Building the Kantorovich potential of four dipoles on 12 sites of a triangular lattice

A finite lattice model has four dipoles, at most one per site. Along two unit vectors at 60°, the sites are A (6,0), B (4,1), C (5,1), D (1,2), E (2,2), F (3,2), G (4,2), H (1,3), J (2,3), K (3,3), L (1,4), M (0,5):

          A
       B C
  D E F G
   H J K
    L
   M

The dipolar pair energy 400/r³ is rounded to w = 400, 77, 50, 22, 15, 10, 9, 6, 5, 4, 2 at squared distances r² = 1, 3, 4, 7, 9, 12, 13, 16, 19, 21, 31. The mean occupations are ρ = A 0.2, B 0.6, C 0.3, D 0.2, E 0.3, F 0.3, G 0.3, H 0.3, J 0.3, K 0.3, L 0.6, M 0.3. A plan is a mixture of configurations (lists of occupied sites) with these means, and V is the least mean repulsion of any plan. No quantum state with these occupations has less.

The pair energies are
   B   C  D   E   F   G   H   J   K   L   M
A 77 400  5  10  22  50   5   9  15   4   2
B    400 22  77 400 400  22  50  77  15   6
C         9  22  77 400  10  22  50   9   4
D           400  50  15 400  77  22  50  22
E               400  50 400 400  77  77  22
F                   400  77 400 400  50  15
G                        22  77 400  22   9
H                           400  50 400  77
J                               400 400  50
K                                    77  22
L                                       400

Given any potential u on the sites, call a configuration's repulsion minus its sum of u its net energy. If c is the lowest of the 495 net energies, averaging gives V ≥ c + Σ u_i ρ_i. Start from the Fermi–Amaldi potential, 3/4 of Σ_{j≠i} w_ij ρ_j, rounded: u = A 153, B 344, C 377, D 257, E 439, F 611, G 505, H 484, J 609, K 390, L 338, M 231. The lowest is CFHM, with c = 260 − 377 − 611 − 484 − 231 = −1443, so V ≥ −1443 + 1585 = 142.

If every lowest configuration has at most k dipoles in a set S, but ρ(S) > k, raising u on S by δ gains δ(ρ(S) − k), until a fuller configuration ties. Each step scans many sets for an S with a large gain. It lists the configurations that are lowest, then one that ties with them soonest and its present net energy.
1. S = BEHJL has ρ = 2.1 but gets 1 from CFHM. BEKL has 3 there, at 400 − 344 − 439 − 390 − 338 = −1111, so δ = 332/2 = 166. Now u = (153, 510, 377, 257, 605, 611, 505, 650, 775, 390, 504, 231), c = −1609, V ≥ 324.6.
2. S = BCFGJL has ρ = 2.4 but gets 2 from BEKL, CFHM. CFHL has 3 there, at 623 − 377 − 611 − 650 − 504 = −1519, so δ = 90. Now u = (153, 600, 467, 257, 605, 701, 595, 650, 865, 390, 594, 231), c = −1789, V ≥ 360.6.
3. S = ABCGJLM has ρ = 2.6 but gets 2 from BEKL, CFHL, CFHM. BEGL has 3 there, at 641 − 600 − 605 − 595 − 594 = −1753, so δ = 36. Now u = (189, 636, 503, 257, 605, 701, 631, 650, 901, 390, 630, 267), c = −1861, V ≥ 382.2.
4. S = ABCDGHKLM has ρ = 3.1 but gets 3 from BEGL, BEKL, CFHL, CFHM. BHKM has 4 there, at 254 − 636 − 650 − 390 − 267 = −1689, so δ = 172. Now u = (361, 808, 675, 429, 605, 701, 803, 822, 901, 562, 802, 439), c = −2377, V ≥ 399.4.
5. S = ADJ has ρ = 0.7 but gets none from BEGL, BEKL, BHKM, CFHL, CFHM. BHJM has 1 there, at 605 − 808 − 822 − 901 − 439 = −2365, so δ = 12. Now u = (373, 808, 675, 441, 605, 701, 803, 822, 913, 562, 802, 439), c = −2377, V ≥ 407.8.
6. S = ABC has ρ = 1.1 but gets 1 from BEGL, BEKL, BHJM, BHKM, CFHL, CFHM. ABHJ has 2 there, at 563 − 373 − 808 − 822 − 913 = −2353, so δ = 24. Now u = (397, 832, 699, 441, 605, 701, 803, 822, 913, 562, 802, 439), c = −2401, V ≥ 410.2.
7. S = ACGJKLM has ρ = 2.3 but gets 2 from ABHJ, BEGL, BEKL, BHJM, BHKM, CFHL, CFHM. BGJM has 3 there, at 592 − 832 − 803 − 913 − 439 = −2395, so δ = 6. Now u = (403, 832, 705, 441, 605, 701, 809, 822, 919, 568, 808, 445), c = −2413, V ≥ 412.
8. S = D has ρ = 0.2 but gets none from ABHJ, BEGL, BEKL, BGJM, BHJM, BHKM, CFHL, CFHM. BDJM has 1 there, at 227 − 832 − 441 − 919 − 445 = −2410, so δ = 3. Now u = (403, 832, 705, 444, 605, 701, 809, 822, 919, 568, 808, 445), c = −2413, V ≥ 412.6.
9. S = ALM has ρ = 1.1 but gets 1 from ABHJ, BDJM, BEGL, BEKL, BGJM, BHJM, BHKM, CDFL, CFHL, CFHM. AEGL has 2 there, at 213 − 403 − 605 − 809 − 808 = −2412, so δ = 1. Now u = (404, 832, 705, 444, 605, 701, 809, 822, 919, 568, 809, 446), c = −2414, V ≥ 412.7.

The lowest configurations can now be mixed into ρ, and such a plan attains the bound:
probability | configuration | repulsion | sum of u
0.2 | BEKL | 77 + 77 + 15 + 77 + 77 + 77 = 400 | 2814
0.2 | BGJM | 400 + 50 + 6 + 77 + 9 + 50 = 592 | 3006
0.2 | CDFL | 9 + 77 + 9 + 50 + 50 + 50 = 245 | 2659
0.1 | ABHJ | 77 + 5 + 9 + 22 + 50 + 400 = 563 | 2977
0.1 | AEGL | 10 + 50 + 4 + 50 + 77 + 22 = 213 | 2627
0.1 | BHKM | 22 + 77 + 6 + 50 + 77 + 22 = 254 | 2668
0.1 | CFHL | 77 + 10 + 9 + 77 + 50 + 400 = 623 | 3037
Hence V = 0.2·400 + 0.2·592 + 0.2·245 + 0.1·563 + 0.1·213 + 0.1·254 + 0.1·623 = 412.7, which is 643.77 below the mean field, Σ_{i<j} w_ij ρ_i ρ_j = 1056.47. Relative to that 643.77, the gap was 42% initially, 8.1% after step 2, 0.76% after step 5, 0.11% after step 7 and 0.016% after step 8.

Other starting points would have given:
trial potential | u, rounded | lowest | V ≥ | gap
zero | 0, 0, 0, 0, 0, 0, 0, 0, 0, 0, 0, 0 | ADKM | 88 | 50%
the Hartree potential Σ_{j≠i} w_ij ρ_j | 204, 458, 503, 343, 586, 815, 674, 645, 812, 520, 450, 308 | CFHM | 102.1 | 48%
the potential of ρ less the one unit of charge nearest the site (its own first) | 45, 298, 223, 87, 306, 535, 394, 365, 532, 240, 290, 60 | CFHM | 252.7 | 25%